Ground state of a quantum graph with two independent loops and eight Dirichlet ends

The wires are AB, AD, AJ, BC, CE, DF, EH, FG, FI, HJ, IK, IL, KM, KN, LN, BO, CO, DO, EO, HO, JO, LO, NO of length 1. On each, the Hamiltonian is −d²/dx². At an end marked O, ψ = 0. At the vertices A to N, ψ is continuous and its outgoing slopes add up to zero. Bound the lowest level λ₁.

Bounds are rounded outwards (lower ones down, upper ones up), and the tabulated energies are rounded up. Gaps come from the printed bounds.

The total length is 23, and cutting FG or KM would isolate a part from O, so rearrangement onto an interval with one free end gives λ₁ ≥ π²/2116 ≥ 0.00466.

The torsion function w solves −w″ = 1. Its vertex values, named after the vertices, obey Σ(own − neighbour's)/ℓ = Σℓ/2, summed over a vertex's wires, of lengths ℓ:

6A − 2B − 2D − 2J = 3
−2A + 6B − 2C = 3
−2B + 6C − 2E = 3
−2A + 6D − 2F = 3
−2C + 6E − 2H = 3
−2D + 6F − 2G − 2I = 3
−2F + 2G = 1
−2E + 6H − 2J = 3
−2F + 6I − 2K − 2L = 3
−2A − 2H + 6J = 3
−2I + 6K − 2M − 2N = 3
−2I + 6L − 2N = 3
−2K + 2M = 1
−2K − 2L + 6N = 3

So (A, B, C, D, E, F, G, H, I, J, K, L, M, N) = (849, 596, 504, 920, 481, 1476, 1621, 504, 1452, 596, 1496, 949, 1641, 960)/290.

wire | ℓ | w, with x from the first end | maximum | ∫w | ∫w²
AB | 1 | 849/290 − 54x/145 − x²/2 | 2.928 at A | 2.5747 | 6.69
AD | 1 | 849/290 + 108x/145 − x²/2 | 3.205 at x = 108/145 | 47/15 | 9.82
AJ | 1 | 849/290 − 54x/145 − x²/2 | 2.928 at A | 2.5747 | 6.69
BC | 1 | 298/145 + 53x/290 − x²/2 | 2.072 at x = 53/290 | 1.9799 | 3.93
CE | 1 | 252/145 + 61x/145 − x²/2 | 1.826 at x = 61/145 | 1.7816 | 3.18
DF | 1 | 92/29 + 701x/290 − x²/2 | 5.090 at F | 4.2144 | 18.07
EH | 1 | 481/290 + 84x/145 − x²/2 | 1.826 at x = 84/145 | 1.7816 | 3.18
FG | 1 | 738/145 + x − x²/2 | 5.590 at G | 5.4230 | 29.43
FI | 1 | 738/145 + 121x/290 − x²/2 | 5.177 at x = 121/290 | 5.1316 | 26.34
HJ | 1 | 252/145 + 237x/290 − x²/2 | 2.072 at x = 237/290 | 1.9799 | 3.93
IK | 1 | 726/145 + 189x/290 − x²/2 | 5.219 at x = 189/290 | 5.1661 | 26.69
IL | 1 | 726/145 − 179x/145 − x²/2 | 5.007 at I | 4.2230 | 18.09
KM | 1 | 748/145 + x − x²/2 | 5.659 at M | 5.4920 | 30.18
KN | 1 | 748/145 − 391x/290 − x²/2 | 5.159 at K | 4.3178 | 18.93
LN | 1 | 949/290 + 78x/145 − x²/2 | 3.417 at x = 78/145 | 3.3747 | 11.39
BO | 1 | 298/145 − 451x/290 − x²/2 | 2.055 at B | 1.1109 | 1.59
CO | 1 | 252/145 − 359x/290 − x²/2 | 1.738 at C | 0.9523 | 1.16
DO | 1 | 92/29 − 155x/58 − x²/2 | 92/29 at D | 1.6695 | 3.63
EO | 1 | 481/290 − 168x/145 − x²/2 | 1.659 at E | 0.9126 | 1.06
HO | 1 | 252/145 − 359x/290 − x²/2 | 1.738 at H | 0.9523 | 1.16
JO | 1 | 298/145 − 451x/290 − x²/2 | 2.055 at J | 1.1109 | 1.59
LO | 1 | 949/290 − 402x/145 − x²/2 | 3.272 at L | 1.7195 | 3.85
NO | 1 | 96/29 − 163x/58 − x²/2 | 96/29 at N | 1.7385 | 3.94

For a positive function, the least value of −w″/w is a lower bound (Barta), so λ₁ ≥ 1/max w ≥ 0.1767. As a trial state, w gives λ₁ ≤ ∫w/∫w² ≈ 63.31/234.5, at most 0.2700.

Grounding one more vertex (ψ = 0 there) gives a lowest level of at most λ₂. The new torsion function peaks at 16/3 for A, 5.552 for B, 5.619 for C, 4.843 for D, 5.633 for E, 15/4 for F, 4.644 for G, 5.619 for H, 2.476 for I, 5.552 for J, 3.788 for K, 4.216 for L, 4.598 for M and 4.479 for N. With I grounded it has A = 195/82, B = 151/82, C = 135/82, D = 80/41, E = 131/82, F = 81/41, G = 203/82, H = 135/82, J = 151/82, K = 22/13, L = 25/26, M = 57/26, N = 18/13 and peaks at G, so Barta gives λ₂ ≥ 0.403.

The energy of w is 63.31/234.5 ≈ 0.2700, and its variance is 23/234.5 − 0.2700² ≈ 0.02518. Temple's bound is 0.2700 − 0.02518/(0.403 − 0.2700), so λ₁ ≥ 0.0806, no better than Barta's 0.1767. Each further step solves −v″ = w and replaces w by v. The table gives its energy and variance, and Temple's bound both with λ₂ ≥ 0.403 and with λ₂ ≥ 0.559, which an exact count of levels proves.

step | upper | variance | lower, with 0.403 | with 0.559 | smaller gap/upper | time so far
1 | 0.2700 | 0.02518 | 0.0806 | 0.1828 | 32% | <1 ms
2 | 0.24031 | 0.00190 | 0.2286 | 0.2343 | 2.5% | 3 ms
3 | 0.236184 | 0.00027 | 0.23456 | 0.23534 | 0.36% | 7 ms
4 | 0.235564 | 4.1×10⁻⁵ | 0.23531 | 0.23543 | 0.057% | 10 ms